Slowest relaxation of a stirred mixture of 4 species

N particles react by
2A ⇌ A + B, k = 2 forward, 1 back
A + B ⇌ 2B, k = 2 forward, 1 back
A + D ⇌ C + D, k = 6 forward, 2 back
2B ⇌ B + C, k = 6 forward, 4 back
2B ⇌ 2C, k = 27 forward, 12 back
B + D ⇌ C + D, k = 3 forward, 2 back
at rates k·nn′/N, or k·n(n − 1)/N for like reactants. Bound the master equation's least nonzero decay rate Δ, over all compositions, as N → ∞.

All bounds are rounded outwards (lower ones down, upper ones up). The percentage width comes from the printed bounds.

Write dp/dt = −Hp/N. Detailed balance holds at A:B:C:D = 1:2:3:2, so H is similar to a sum of positive terms hᵢⱼ, one for each pair of particles. It conserves n(D). Two particles: H = [[4,−1,0,0,0], [−4,3,−2,0,0], [0,−2,68,−4,−24], [0,0,−12,4,0], [0,0,−54,0,24]] on AA,AB,BB,BC,CC; H = [[6,0,−2], [0,3,−2], [−6,−3,4]] on AD,BD,CD; and H = 0 on any other pair. So a pair term has norm at most 88.658.

Upper bounds. The fractions obey a′ = −2a² − ab − 6ad + b² + 2cd, b′ = 2a² + ab − 61b² + 4bc − 3bd + 24c² + 2cd, c′ = 6ad + 60b² − 4bc + 3bd − 24c² − 4cd, d′ = 0. Near an equilibrium, linear observables are eigenfunctions up to an error of order 1/√N, so each nonzero eigenvalue x of the linearized dynamics is at least Δ. Among the species present, its matrix is minus the Jacobian. For absent species it is instead minus the rate matrix of one such particle in that background, which counts as lost when a reaction leaves two of them. A search for equilibria with low x gave these examples. By composition A:B:C:D,
0:0:0:1 has [[6,0,−2,0], [0,3,−2,0], [−6,−3,4,0], [0,0,0,0]], x²(x − 4)(x − 9) = 0, so Δ ≤ 4.
1:2:3:0 has [[6,−3,0,0], [−6,231,−152,0], [0,−228,152,0], [0,0,0,0]]/6, x²(6x² − 389x + 456) = 0, so Δ ≤ 1.1943.
3:6:9:1 has [[24,−9,−2,0], [−18,696,−458,0], [−6,−687,460,0], [0,0,0,0]]/19, x²(361x² − 22420x + 33084) = 0, so Δ ≤ 1.513.
1:2:3:2 has [[18,−3,−4,0], [−6,237,−156,0], [−12,−234,160,0], [0,0,0,0]]/8, x²(8x² − 415x + 1062) = 0, so Δ ≤ 2.700.
1:2:3:4 has [[30,−3,−8,0], [−6,243,−160,0], [−24,−240,168,0], [0,0,0,0]]/10, x²(50x² − 2205x + 7272) = 0, so Δ ≤ 3.591.

Lower bounds. H² sums products of pair terms that coincide (≥ 0), share one particle (T) or are disjoint (R ≥ 0). If T + tR ≥ κH for n particles and some fixed t, averaging over the n-subsets of N particles gives T + tR(n − 3)/(N − 3) ≥ κH(N − 2)/(n − 2). For large N the left side is at most H², so Δ ≥ κ/(n − 2). For n = 3, κ is the least generalized eigenvalue away from the zero mode. On the classes of connected states on which H acts:
AAA,AAB,AAC,ABB,ABC,ACC,BBB,BBC,BCC,CCC: H = [[12,−2,0,0,0,0,0,0,0,0], [−12,10,0,−4,0,0,0,0,0,0], [0,0,4,0,−1,0,0,0,0,0], [0,−8,0,74,−4,−24,−6,0,0,0], [0,0,−4,−12,7,0,0,−2,0,0], [0,0,0,−54,0,24,0,0,0,0], [0,0,0,−4,0,0,204,−8,−24,0], [0,0,0,0,−2,0,−36,76,−8,−72], [0,0,0,0,0,0,−162,−12,32,0], [0,0,0,0,0,0,0,−54,0,72]], T = [[108,−30,0,6,0,0,0,0,0,0], [−180,102,0,−180,8,48,18,0,0,0], [0,0,0,12,−4,0,0,0,0,0], [72,−360,16,870,−36,−144,−1242,40,96,0], [0,48,−16,−108,24,0,144,−24,0,0], [0,216,0,−324,0,0,324,0,0,0], [0,24,0,−828,32,96,27900,−1376,−3392,576], [0,0,0,120,−24,0,−6192,3952,288,−4032], [0,0,0,432,0,0,−22896,432,3008,0], [0,0,0,0,0,0,1944,−3024,0,3456]], κ = −9.925
AAD,ABD,ACD,BBD,BCD,CCD: H = [[16,−1,−2,0,0,0], [−4,12,−2,−2,−2,0], [−12,−3,10,0,0,−4], [0,−2,0,74,−6,−24], [0,−6,0,−18,11,−4], [0,0,−6,−54,−3,32]], T = [[168,−21,−30,0,2,8], [−84,90,−22,−6,−22,16], [−180,−33,72,222,12,−128], [0,−6,148,882,−132,−312], [24,−66,24,−396,140,0], [72,36,−192,−702,0,416]], κ = −3.357
ADD,BDD,CDD: H = [[12,0,−4], [0,6,−4], [−12,−6,8]], T = [[96,12,−40], [24,30,−28], [−120,−42,68]], (κ − 4)(κ − 9) = 0, κ = 4
That proves nothing.
For n = 4, t = 1, κ is the least generalized eigenvalue away from the zero mode. On the classes of connected states on which H acts:
the 15 states connected to AAAA: κ = −2.807
the 10 states connected to AAAD: κ = 0.06314
AADD,ABDD,ACDD,BBDD,BCDD,CCDD: H = [[28,−1,−4,0,0,0], [−4,21,−4,−2,−4,0], [−24,−6,20,0,0,−8], [0,−2,0,80,−8,−24], [0,−12,0,−24,18,−8], [0,0,−12,−54,−6,40]], T + R = [[672,−30,−148,0,4,32], [−120,378,−120,12,−108,64], [−888,−180,452,444,60,−400], [0,12,296,1860,−316,−608], [48,−324,120,−948,450,−120], [288,144,−600,−1368,−90,1032]], κ = 1.220
ADDD,BDDD,CDDD: H = [[18,0,−6], [0,9,−6], [−18,−9,12]], T + R = [[288,36,−120], [72,90,−84], [−360,−126,204]], (κ − 8)(κ − 18) = 0, κ = 8
That proves nothing.

Lower bounds on Δ as n grows. Knabe's version uses only the n-particle gap ε and the pair term's norm, and the other columns are κ/(n − 2):
n | largest matrix | gap ε of H ≥ | Knabe (ε − 88.658)/(n − 2) | t = 0 | t = 1 | t = 100 | seconds
3 | 10 | 2.039 | none | fails (≈ −9.9) | fails (≈ −9.9) | fails (≈ −9.9) | 0.02
4 | 15 | 3.223 | none | fails (≈ −3.9) | fails (≈ −1.4) | 0.890 | 0.03
5 | 21 | 4.391 | none | fails (≈ −1.2) | 0.566 | 1.156 | 0.04
7 | 36 | 6.744 | none | 0.717 | 0.897 | 1.177 | 0.09
10 | 66 | 10.3 | none | 0.850 | 1.01 | 1.1850 | 0.1
15 | 136 | 16.25 | none | 0.921 | 1.08 | 1.1889 | 0.4
25 | 351 | 28.18 | none | 0.965 | 1.133 | 1.1912 | 3

So 1.1912 ≤ Δ ≤ 1.1943, a width of 0.26% of the upper bound. A worst state (uncertified) at n = 25, t = 100 has mean composition 19:32:49:≈0%, against 17:33:50:0% for the best equilibrium above.